The second [3,1]F° level of four electrons on a many-valley donor of charge 4, by projecting the repulsion

In an isotropic effective-mass model, four electrons with spin and valley labels are bound to a fixed charge Z = 4. In the continuum and in effective hartree, H = Σᵢ(pᵢ²/2 − 4/rᵢ) + Σᵢ<ⱼ 1/rᵢⱼ. The sector [3,1]F° has an orbital function of Young symmetry [3,1] (three electrons can share an orbital, but not four), L = 3 and odd parity, with multiplets at E₁ ≤ E₂ ≤ …. Enclose E₂.

Bounds and ranges are rounded outwards (lower ends down, upper ends up), with levels without repulsion and the blocks' levels rounded down. The shares kept and each step's gap come from the printed numbers.

Without repulsion the orbitals lie at −8/n², and [3,1]F° begins with 1s³4f at −24.5; 1s³5f at −24.32; 1s³6f at −24.223. So E₂ ≥ −24.32. As Z → ∞ the second level becomes 1s³5f. The hydrogenic Slater integrals of 1s³5f, in units of Z, are F⁰ = 5/8 for 1s²; F⁰ = 0.04000, G³ = 1.160×10⁻⁵ for 1s5f.

For a projector P on pair functions, Cauchy–Schwarz gives 1/r₁₂ ≥ P(P r₁₂ P)⁻¹P (Bazley). With a single function this replaces ⟨1/r₁₂⟩ by 1/⟨r₁₂⟩. At Z = 4 the six pairs of 1s³5f [3,1]F° are:
pair | number | ⟨1/r₁₂⟩ | ⟨r₁₂⟩ | share kept
1s² [2]S | 3 | F⁰ = 2.500 | 0.5469 | 73%
1s5f [1,1]F° | 2 | F⁰ − G³/7 = 0.1600 | 7.885 | 79%
1s5f [2]F° | 1 | F⁰ + G³/7 = 0.1600 | 7.885 | 79%
Summed over pairs, that keeps 5.87 of a repulsion of 7.98.

Let P cover all pairs from 1s, 4f–5f, so that an electron outside this set feels no repulsion. Lower all omitted orbitals of each l to the first of them, written for instance ≥6f (Fox). This comparison Hamiltonian splits into blocks. The inner block, with all four in the set, has 32 states, starting at −18.507 and −18.244. The others have infinitely degenerate levels. Here are the lowest few, one for each symmetry of the core, which is named by its largest component:
1s³ [3]S + ≥6f: −18.515 − 8/36 ≥ −18.738
1s² [2]S + ≥2p, ≥3d: −14.172 − 8/4 − 8/9 ≥ −17.061
1s²5f [2,1]F° + ≥2s: −14.294 − 8/4 ≥ −16.294
1s²5f [3]F° + ≥2s: −14.294 − 8/4 ≥ −16.294
The first undercuts −18.244, so E₂ ≥ −18.738.

Next we add hydrogenic shells or compact orbitals r^(l+j) exp(−8r), j = 0, 1, …, whose one-electron levels are also replaced by lower bounds. Compact (1,1) means one s and one p in all. At each step E₂ lies above the lesser of the two block columns, and below full CI in the same orbitals, all verified in interval arithmetic. Gaps are relative to 7.036, the best CI energy's rise above −24.32, and times leave out the integrals and the other moves.
step | added | states | inner block's second level | lowest other block | CI | gap | seconds | other moves tried, and their gaps
1 | 1s, 4f–5f | 32 | −18.244 | [3]S + ≥6f at −18.738 | −16.110 | 37% | 0.2 | –
2 | compact (1,1) | 132 | −17.619 | [3]S + ≥6f at −18.112 | −16.393 | 24% | 0.2 | 6f–7f: 31%
3 | compact (2,2,1) | 978 | −17.293 | [3]S + ≥6f at −17.786 | −16.710 | 15% | 0.8 | 6f–7f: 18%
4 | 6f–7f | 3560 | −17.561 | [3]S + ≥8f at −17.688 | −17.094 | 8.4% | 1.7 | compact (3,3,2,1): 12%
5 | compact (3,3,2,1) | 14252 | −17.435 | [3]S + ≥8f at −17.561 | −17.224 | 4.8% | 6.8 | 8f–9f: 7.4%
6 | compact (5,4,3,2) | 42678 | −17.384 | [3]S + ≥8f at −17.510 | −17.284 | 3.2% | 20 | 8f–9f: 3.8%
Step 4 moves the limiting block's ≥6f to ≥8f, worth 8(1/36 − 1/64) = 0.0972, and the bound, now set by [3]S + ≥8f, gains 0.098. The block [3]S + ≥8f still limits the last step. Further shells weren't added, within the limits set on the ladder. Thus −17.510 ≤ E₂ ≤ −17.284, from step 6.

These diagnostics are uncertified, and use unrounded values. The last CI state's repulsion of 6.21 comes mainly from the pair symmetries below. The fourth column is the share that the projection misses in each step's own CI state, or a dash if that has no such pairs. The last is how far the second inner level, whichever state that then is, falls if this symmetry's repulsion is dropped.
symmetry | pairs | repulsion | missed at steps 1–6 | fall
[2]S | 2.99 | 5.92 | 27%, 6.7%, 2.8%, 2.8%, 1.8%, 1.4% | 6.61
[1,1]F° | 2.00 | 0.184 | 15%, 15%, 15%, 1.2%, 1.2%, 1.2% | 0.182
[2]F° | 1.00 | 0.0921 | 15%, 15%, 15%, 1.2%, 1.2%, 1.2% | 0.0811
[2]P° | 0.01 | 0.0133 | –, 21%, 7.1%, 7.1%, 3.5%, 2.7% | 0.0156
In all 0.086 is missed, 96% of it in [2]S pairs, against a last gap of 0.226 that includes a drop of 0.126 to the block [3]S + ≥8f. Traces aside, the CI state (in brackets, the inner block's) has 2.993 (2.994) s, 0.006 (0.006) p and 1.000 (1.000) f electrons, and in unscreened orbitals it includes 40% (46%) 1s³7f, 37% (35%) 1s³5f and 11% (9.4%) 1s³4f.

The [3,1]F° continuum starts at the lowest [3]S level of three electrons, which a separate calculation puts in [−17.30, −17.29]. The trial energy is above that, so min–max improves the upper bound to E₂ ≤ −17.29. The bounds don't show that E₂ lies below the edge, but only that it's bound by at most 0.22. Step 6's other eigenvalues put E₁ in [−17.510, −17.319]. With the inner block's next level in place of its second, the best step gives only E₃ ≥ −17.510, which proves no gap above E₂.

Beyond first order, Δ = E₂ + (38/25)Z² − 1.99500Z lies in [−1.170, −0.950]. Projection and CI at other charges give:
Z = 6 (1s, 4f–7f + 14 compact): E₂ in [−43.989, −43.724], Δ in [−1.239, −0.974]
Z = 10 (1s, 4f–7f + 14 compact): E₂ in [−133.341, −133.024], Δ in [−1.291, −0.974]